Exactly solvable pieces for the spin-1 Heisenberg model on a four-coordinated tetragonal net, J = (1, 3/4)

Spins 1 sit on an infinite four-coordinated tetragonal net. Its 3D cell has eight sites (A1 to A8), and A6(−1,0,1) is A6 shifted by (−1,0,1) cells. Each cell's 16 bonds form two symmetry classes:
class 1, J₁ = 1: A1–A4, A1–A6(−1,0,1), A2–A3, A2–A5(0,−1,3), A3–A7(0,−1,−1), A4–A8(−1,0,−1), A5–A7, A6–A8(0,0,2) (making chains)
class 2, J₂ = 3/4: A1–A2, A1–A2(0,0,−1), A3–A6, A3–A6(0,0,−1), A4–A5, A4–A5(0,0,1), A7–A8, A7–A8(0,0,1) (making chains)
H = Σ J Sᵢ·Sⱼ counts each bond once, with ħ = 1. Bound the ground-state energy per site, e.

Decimal bounds are rounded outwards (lower ones down, upper ones up). Gaps and percentages come from the printed numbers.

Let cₖ be the mean of ⟨S·S⟩ over class k. The classes have 1 and 1 bonds per site, so e = c₁ + (3/4)c₂. An operator inequality on a small piece, averaged over its symmetry copies, constrains c₁ and c₂ in any state. Minimizing e under such constraints gives a lower bound. A piece's sites are numbered as listed, and a sum of spins shares its letter with its quantum number.

Single bonds allow −2 ≤ c₁, c₂ ≤ 1, so e ≥ −7/2, with the optimum c = (−2, −2).

Stars.
(a) On the three-arm star {A1, A2, A4, A6(−1,0,1)}, K = S₂+S₃+S₄ and T = S₁+K give S₁·K = (1/2)T(T+1) − (1/2)K(K+1) − 1, with minimum −4 at (K, T) = (3, 2) (next −3 at (2, 1), then −2 at (1, 0)). Its bonds 1–3, 1–4 (class 1) and 1–2 (class 2) give 2c₁ + c₂ ≥ −4, which the last optimum's −6 violates.
(b) On the four-arm star {A1, A2, A4, A2(0,0,−1), A6(−1,0,1)}, K = S₂+S₃+S₄+S₅ and T = S₁+K give S₁·K = (1/2)T(T+1) − (1/2)K(K+1) − 1, with minimum −5 at (K, T) = (4, 3) (next −4 at (3, 2), then −3 at (2, 1)). Its bonds 1–3, 1–5 (class 1) and 1–2, 1–4 (class 2) give 2c₁ + 2c₂ ≥ −5, which the last optimum's −8 violates.
By (a) and (b), e = (1/4)(2c₁ + c₂) + (1/4)(2c₁ + 2c₂) ≥ −1 − 5/4 = −9/4, now at c = (−3/2, −1).

Trial states give upper bounds.
Put A2, A4, A6 and A7 down and A1, A3, A5 and A8 up in every cell. Then 8 of 8 and 8 of 8 bonds are antiparallel, so c = (−1, −1) and e ≤ −7/4 = −1.75.
On each antiparallel bond, with i up and j down, now apply exp(−2iθ SˣᵢSʸⱼ), and write s = sin θ, u = cos θ. These gates commute, and a partner of spin S shortens a site's mean spin by u^(2S). Summing 2S over a site's partners gives m = 8. With g = uᵐ⁻¹, a gated bond's ⟨S·S⟩ is multiplied by gᵢgⱼ + s(gᵢ + gⱼ):
  c₁ = −u¹⁴ − 2su⁷
  c₂ = −u¹⁴ − 2su⁷
At s = 0.13, c ≈ (−1.1325, −1.1325) and e ≤ −1.9818.

Each row keeps the pieces above it, except in the last column. Gaps run from the exact fractions above to the −1.9818 of the gated state, relative to its magnitude.
pieces added | inequalities kept for these pieces (the strongest for each left side) | e ≥ | gap | e ≥ from these and single bonds
single bonds | 4 | −3.5000 | 77% | −3.5000
stars | 5 | −2.2500 | 14% | −2.2500
Of the inequalities kept in all rows together, three aren't printed above, as no bound in the table needs them.

So −2.2500 ≤ e ≤ −1.9818. The gated state leaves slack 0.6025 in (a) and 0.4700 in (b). Multiplied by 1/4 and 1/4, that is 56% and 44% of the gap of 0.2682. With e ≤ −1.9818, the inequalities above force c₁ ≤ −0.481; c₂ ≤ 0.025.

Varying J₂ alone also uses:
  2c₁ ≥ −3, from equal weights on the two-arm star {A1, A4, A6(−1,0,1)}
  c₁ + 2c₂ ≥ −4, from equal weights on the three-arm star {A1, A2, A4, A2(0,0,−1)}
The bound is then a broken line:
J₂ | optimal c | e ≥
0 to 1 | (−3/2, −1) | −3/2 − J₂
1 to 2 | (−1, −3/2) | −1 − (3/2)J₂